The best shape of cluster for the depleted Kondo model on the sawtooth chain at n = 1

Spin-½ electrons move on an infinite one-dimensional lattice with sites A and B in each cell. Each site i of kind A also has a localized spin ½, labelled i′. Each cell's bonds, with the far end's cell offset in brackets, are of two types:
  α (base): A–A(1), with t = 1
  β (teeth): A–B, B–A(1), with t = 2
Coordination numbers are 4 for A, and 2 for B.

  H = −Σ_bonds t T_ij + Σ_sites J_K S_i·S_i′,

with T_ij = Σ_σ (c†_iσ c_jσ + h.c.), n_i = n_i↑ + n_i↓ and S_i the spin at i. Here J_K = −2 on A; J_K = 0 on B. There is n = 1 electron per site, and e is the ground-state energy per site.

Which of these clusters of four sites gives the highest lower bound on e? Sites are named by position, so B1 is site B of cell 1.
  (a) A0 A1 A2 B2
  (b) B0 A1 A2 B2
  (c) A0 B0 A1 A2
  (d) A0 B0 A1 B1

Bounds are rounded outwards (lower ones down, upper ones up). Gaps come from the printed numbers.

Averaging a ground state over the lattice's symmetries keeps its energy and gives equivalent terms equal means. So if a cluster operator h has the same total coefficient, for each type of term, as one cell of H − μ Σ n_i, then 2e − 2μ = ⟨h⟩, which is at least the lowest level λ of h over all sectors of particle number and Sᶻ. Each bound has its own best μ, and a cluster's means refer to a mixture of the lowest states of h with the right density. A cell has one α bond and two β bonds, so with the sites numbered as listed, equal weights are:
cluster | bonds | shape | weight of a bond (α, β) | of a site (A, B)
(a) | α 12 23, β 34 | path | 1/2, 2 | 1/3, 1
(b) | α 23, β 12 34 | path | 1, 1 | 1/2, 1/2
(c) | α 13 34, β 12 23 | triangle, one dangling site | 1/2, 1 | 1/3, 1
(d) | α 13, β 12 23 34 | triangle, one dangling site | 1, 2/3 | 1/2, 1/2

Upper bounds come from trial states. Uncorrelated sites, filled at random so as to minimize just the on-site terms, have energy −0.25. A Fermi sea among frozen local spins (hardly any net spin) gives e ≤ −2.7213. Matrix-product states of bond dimension 16, 40 and 100 give e ≤ −2.7375, −2.7381 and −2.7382. A gap is the distance from a lower bound to −2.7382, relative to the energy −0.25 + 2.7382 = 2.4882 gained over the uncorrelated sites.

Each bound is at its best μ. N lists the particle numbers in one optimal mixture, with uncertified probabilities.
cluster | equal weights | optimized weights | gap | N | seconds
(a) | −4.5794 | −4.1434 | 56% | 2 (0.077), 3 (0.253), 4 (0.344), 5 (0.245), 6 (0.081) | 0.3
(b) | −4.1434 | −4.1434 | 56% | 4 | <0.1
(c) | −3.3215 | −2.9587 | 8.9% | 3 (0.18), 4 (0.64), 5 (0.18) | 0.4
(d) | −3.1976 | −2.8709 | 5.3% | 4 | 0.3

Cluster (d) is best either way. Here a cluster with more bonds always gives the better optimized bound. Reweighting helps (a) most, by 0.4360.

The weights of (a), at μ = 0, round to
  h = −T_23 − 4 T_34 − 2 S_3·S_3′.
With 0, 1, 2, … electrons the lowest levels are about 0.00, −4.38, −8.287, −8.287, −8.287, −8.287, −8.287, −4.38, 0.00. The proved minimum gives e ≥ −8.2867/2 ≥ −4.1434.

The weights of (c), at μ = 2, round to
  h = −T_13 − 2 T_12 − 2 T_23 − S_1·S_1′ − S_3·S_3′ − n_1 − n_3 − 2 n_2.
The levels are about 0.00, −4.96, −9.69, −9.917, −9.917, −9.917, −9.78, −8.96, −8.00. The proved minimum gives e ≥ [−9.9173 + 2 × 2]/2 ≥ −2.9587.

For (d), at μ = 0.89, h is the sum over rows of the coefficient times the average of the operators.
operators | equal share | mean at equal shares (uncertified) | optimized coefficient, rounded
T_ij on β bonds, total −4:
  T_12 | 1/3 | 1.68 | −0.78
  T_23 | 1/3 | 0.90 | −2
  T_34 | 1/3 | 1.61 | −1.22
S_i·S_i′ on A, total −2:
  S_1·S_1′ | 1/2 | 0.05 | 0
  S_3·S_3′ | 1/2 | 0.04 | −2
n_i on A, total −0.89:
  n_1 | 1/2 | 0.85 | −0.46
  n_3 | 1/2 | 0.89 | −0.43
n_i on B, total −0.89:
  n_2 | 1/2 | 0.86 | −1.35
  n_4 | 1/2 | 1.40 | 0.46
The terms that leave no choice add −T_13.
The levels are about 0.00, −3.79, −7.24, −7.42, −7.522, −7.512, −7.493, −5.75, −3.56. The proved minimum gives e ≥ [−7.5219 + 0.89 × 2]/2 ≥ −2.8710. A separate certificate, not shown, has less rounded coefficients, and its own minimum over all particle numbers gives −2.8709. Equal weights let ⟨T_12⟩ exceed ⟨T_23⟩ by 0.78, and the optimum brings both to about 1.38.

The gap 0.1327 of (d) splits among the terms of H by the difference of their uncertified means:
term | coefficient per site | mean in the bound | in the best trial state | part of the gap
T_ij on α bonds | −0.5 | 0.0852 | 0.5107 | −0.213
T_ij on β bonds | −2 | 1.3790 | 1.2156 | 0.327
S_i·S_i′ on A | −1 | 0.0703 | 0.0516 | 0.019

Two shapes can share H, each adding its own λ. Pairing (d) with (a), (b) or (c) gains nothing at this precision.

Result: −2.8709 ≤ e ≤ −2.7382, a gap of 5.3%. The lower bound comes from the separate certificate for cluster (d).

With J_K tripled, the optimized bounds become (a) −4.2719, (b) −4.2718, (c) −3.2454 and (d) −3.0654, so the lead is unchanged.